The dipole moment μ_z of thiocyanate from energy bounds alone

Thiocyanate, NCS⁻, is linear, in the order N–C–S along z. It has N–C = 1.18 Å and C–S = 1.66 Å. Ĥ is the Coulomb Hamiltonian of 10 electrons (20 more are frozen) in 9 orbitals: 9σ² 2π⁴ 3π⁴ of Hartree–Fock (RHF) in aug-cc-pVDZ, and the 4 virtual combinations closest to the STO-3G space. Its rounded integrals define a finite-basis problem, not the continuum one. Energies are in mEh, with totals counted from E(RHF) = −489.914 Eh. The Fock levels are 9σ −335 (56% on N), 2π −302 (46% on C), 3π −141 (76% on S), 4π 524 (54% on C), 10σ 611 (55% on S) and 11σ 1353 (52% on C). Percentages are uncertified weights of orbitals on atoms and, below, of vectors in excitations i → a of the RHF determinant (only the largest are listed).

ψ is the lowest of 1386 ¹A₁ states (in C₂v), and A is the dipole moment μ_z, Σqz over all charges q, about the centre of nuclear charge (in D). Operators are projected on these states. Enclose ⟨A⟩ in ψ from the concavity of the lowest energy of Ĥ + λA, using a sharp floor under the second level and these trial states, found anew at each λ in fixed orbitals: configuration interaction truncated by excitation rank. Bounds are rounded outwards. Widths are taken from the printed bounds; other table entries, intermediate steps and diagnostics use unrounded values.

As exceptions, the worked example's bounds on ⟨A⟩, its δ, each λ* and ratios quoted in the text come from the printed numbers. The Ritz bound U is rounded up, and Temple's L down.

Shell by shell, RHF gives −15.431 (frozen electrons) + 2×4.174 (9σ) + 4×4.023 (2π) − 4×1.878 (3π) ≈ 1.50. A's spectrum lies between A₋ = −29 and A₊ = 46.9. With ψ as a trial state, the lowest ¹A₁ level of Ĥ + λ(A − 1.5) obeys E₀(λ) ≤ E₀(0) + λ(⟨A⟩ − 1.5). So ⟨A⟩ is enclosed by a Ritz bound U ≥ E₀(0) and Temple's L = E − σ²/(β − E) ≤ E₀(±λ), where E and σ are a trial state's mean energy and spread. β is the second level (at λ = 0, 83% 3π → 4π) rounded down, and is proved by an untimed Cholesky factorization after lifting the lowest state. λ is in mEh per D.

CISDT (280 functions) has U = −86.2. At λ = 20, L = −116.51 − 103.98²/(263 + 116.51) ≈ −145.0, so ⟨A⟩ ≥ 1.5 + (−145.0 + 86.2)/20 ≈ −1.5. At λ = −20, L = −116.75 − 77.624²/(170 + 116.75) ≈ −137.8, so ⟨A⟩ ≤ 1.5 + (−86.2 + 137.8)/20 ≈ 4.1.
λ | E | σ | β | L | ⟨A⟩
−100 | −1036.6 | 122 | −808 | −1101.4 | ≤ 11.7
−50 | −304.9 | 85.6 | −93 | −339.5 | ≤ 6.6
−20 | −116.8 | 77.6 | 170 | −137.8 | ≤ 4.1
−10 | −93.1 | 89.1 | 231 | −117.6 | ≤ 4.7
−5 | −87.7 | 94.3 | 253 | −113.8 | ≤ 7.1
0 | −86.2 | 98.7 | 269 | −113.7 | –
5 | −88.6 | 102 | 278 | −117.0 | ≥ −4.7
10 | −94.5 | 104 | 279 | −123.5 | ≥ −2.3
20 | −116.5 | 104 | 263 | −145.0 | ≥ −1.5
50 | −257.9 | 87.4 | 119 | −278.2 | ≥ −2.4
100 | −725.5 | 159 | −382 | −799.4 | ≥ −5.7

Summed over excited states, the uncertified curvature −E₀″(0) is χ = 2×3.32²/441 (71% 3π → 4π) + 2×3.55²/669 (52% 9σ → 10σ) + 2×4.31²/704 (44% 2π → 4π) + 2×1.40²/1312 (31% 9σ → 11σ) + … ≈ 0.147. If the uncertainty δ = U − L(0) = 27.5 and χ stayed constant, ±λ would give a width of 2δ/λ + χλ, which is least, 5.7, at λ* = √(55.0/0.147) ≈ 19. Of the actual 5.6, rounding aside, about 54% comes from curvature, 39% from the errors of L and the rest from the error of U. Upper bounds E cannot replace L: doing so at λ = ±0.5 would claim [1.366, 1.441], and miss the true 1.339.

For each trial space, trying round λ in a range set by λ*, the excitation gap and A's spread, and with the width in units of 0.159, the distance from RHF's 1.498 to the uncertified true 1.339:
trial | dimension | ms each | δ | λ* | best λ tried | lower | upper | width
RHF | 1 | <0.1 | 530 | 85 | ±20 | A₋ | A₊ | 480
CISD | 68 | 0.6 | 38 | 23 | ±20 | −2.2 | 7.3 | 60
CISDT | 280 | 7 | 28 | 19 | ±20 | −1.5 | 4.1 | 35
CISDTQ | 726 | 63 | 1.2 | 4.0 | ±5 | 0.8 | 2.1 | 8.2
CISDTQ5 | 1128 | 260 | 0.20 | 1.6 | ±2 | 1.08 | 1.59 | 3.2
CISDTQ56 | 1339 | 520 | 0.0026 | 0.19 | ±0.2 | 1.311 | 1.368 | 0.36

From CISDT to CISDTQ56, δ shrinks 11000-fold and the width 98-fold. The RHF value, 1.4983, is first excluded by CISDTQ56, and that proves that correlation in this space lowers ⟨A⟩ by 0.130 to 0.188 D. ⟨A⟩ is positive, as CISDTQ is the first to prove. Of the uncertified shift, −0.159, changes of occupation (chiefly 9σ −0.014, 2π −0.074, 3π −0.039, 4π +0.110 and 10σ +0.009) supply 0.245. The other −0.404 is off-diagonal, A_pq times the density matrix, with its largest terms from 2π–3π (4×4.53×(−0.0203) ≈ −0.37), 2π–4π (4×1.37×(−0.0166) ≈ −0.091) and 3π–4π (4×3.31×0.00601 ≈ 0.080).

Varying C–S, with new orbitals, CISDTQ56 gives:
C–S | RHF value | β − U | δ | λ | lower | upper
1.40 Å | 2.68 | 363 | 0.0020 | ±0.2 | 2.456 | 2.505
1.66 Å | 1.5 | 359 | 0.0026 | ±0.2 | 1.311 | 1.368
1.90 Å | 1.1 | 361 | 0.0040 | ±0.2 | 0.912 | 0.985
2.20 Å | 1.67 | 342 | 0.0092 | ±0.2 | 1.20 | 1.34
2.70 Å | 4.14 | 166 | 0.064 | ±0.5 | 3.30 | 3.72

So ⟨A⟩ is lower at 1.90 Å than at any other value shown.